Three different atoms in a one-dimensional trap

Atoms A, B and C of masses 3, 4 and 6 move on a continuous line, each in a harmonic trap with ħ = ω = 1. Pairs repel by gδ(x − x′), with g(AB) = 0, g(AC) = 5 and g(BC) = 3. E is the lowest level of odd parity of the internal motion, without the centre of mass's ½.

Bounds are rounded outwards (lower ones down, upper ones up). Gaps come from the printed numbers.

In mass-scaled coordinates this is a plane oscillator, where a pair of reduced mass μ makes a δ line of strength γ = g√μ: 5√2 = 7.0711 for AC and 3√(12/5) = 4.6476 for BC. Each ordering fills a wedge of angle φ, with cos²φ = (12/7) × 2/3² = 8/21 (51.89°) for BAC, cos²φ = (12/7) × (12/5)/4² = 9/35 (59.53°) for ABC and cos²φ = 2 × (12/5)/6² = 2/15 (68.58°) for ACB. Free levels are 2, 2, 4, 4, 4, 4, 6, 6, …, and hard cores on all three pairs give 1 + 180°/68.58° in ACB, so 2 ≤ E ≤ 3.625.

In the free states with (1, 0) and (0, 1) quanta along and across AB, √π V = 7.0711 × [[8/21, 0.4856], [0.4856, 13/21]] + 4.6476 × [[9/35, −0.4371], [−0.4371, 26/35]] ≈ [[3.889, 1.402], [1.402, 7.830]], with eigenvalues 3.441 and 8.278, so first order estimates 2 + 3.441/√π = 3.941, beyond even the hard-core value.

Weinstein weakens each line by letting it act on only n Hermite modes. With G their free resolvent, each negative eigenvalue of 1/γ + G(ε) is a level lifted above ε. Take ε = 2.47 and the mode x exp(−x²/2), which leaves 0.97 for the motion across. On one line G = Γ(−0.235)/2Γ(0.265) = −0.7526. Between lines whose directions differ by θ, √π G = Σⱼ C(2j, j) 4⁻ʲ cos²ʲ⁻¹θ (cos²θ − 2j sin²θ)/(2j + 2 − ε):
AC and BC, θ = 180° − 68.58°: −√(2/15) × [−1/0.47 − (4/5)/1.53 − (1/6)/3.53 − (19/675)/5.53 − (119/27000)/7.53 + …], so the whole series gives G = 0.5570.
On AC and BC, 1/γ + G = [[0.1414 − 0.7526, 0.5570], [0.5570, 0.2152 − 0.7526]], with eigenvalues −1.13 and −0.016. Of two free levels under 2.47, none can stay, so E ≥ 2.47. At 2.52, [[−0.488, 0.519], [0.519, −0.414]] lifts one of two, too few.

Rayleigh–Ritz with polynomials in each wedge's polar coordinates gives upper bounds. Gaps are relative to the shift from 2, about 0.486.
n | trial functions | lower | upper | gap | time
1 | 6 | 2.47 | 2.60 | 27% | 30 ms
2 | 18 | 2.4845 | 2.4892 | 0.97% | 40 ms
4 | 60 | 2.48577 | 2.48618 | 0.084% | 40 ms
8 | 126 | 2.486034 | 2.486117 | 0.017% | 60 ms
16 | 270 | 2.486093 | 2.486111 | 0.0037% | 0.11 s
32 | 432 | 2.4861068 | 2.4861106 | 0.00078% | 0.25 s
So 2.4861068 ≤ E ≤ 2.4861106. Eight modes give 2.000 without AC (whose trial ⟨V⟩ is 0.039) and 2.000 without BC (whose trial ⟨V⟩ is 0.067).

The same methods enclose the other low levels of this symmetry.
level | free | bounds (lower at n = 8) | all cores hard
second | 2 | [3.320502, 3.320567] | 1 + 180°/59.53° ≈ 4.024 in ABC
third | 4 | [4.115369, 4.115375] | 1 + 180°/51.89° ≈ 4.469 in BAC
fourth | 4 | [4.45678, 4.45701] | 3 + 180°/68.58° ≈ 5.625 in ACB
fifth | 4 | [5.26020, 5.26047] | 3 + 180°/59.53° ≈ 6.024 in ABC
sixth | 4 | [5.497765, 5.497767] | 1 + 360°/68.58° ≈ 6.249 in ACB

Scaling all couplings:
g(AC), g(BC) | lower at n = 16 | upper
0.5, 0.3 | 2.1535302 | 2.1535305
2.5, 1.5 | 2.3969236 | 2.3969298
10, 6 | 2.544581 | 2.544617
50, 30 | 2.600150 | 2.600231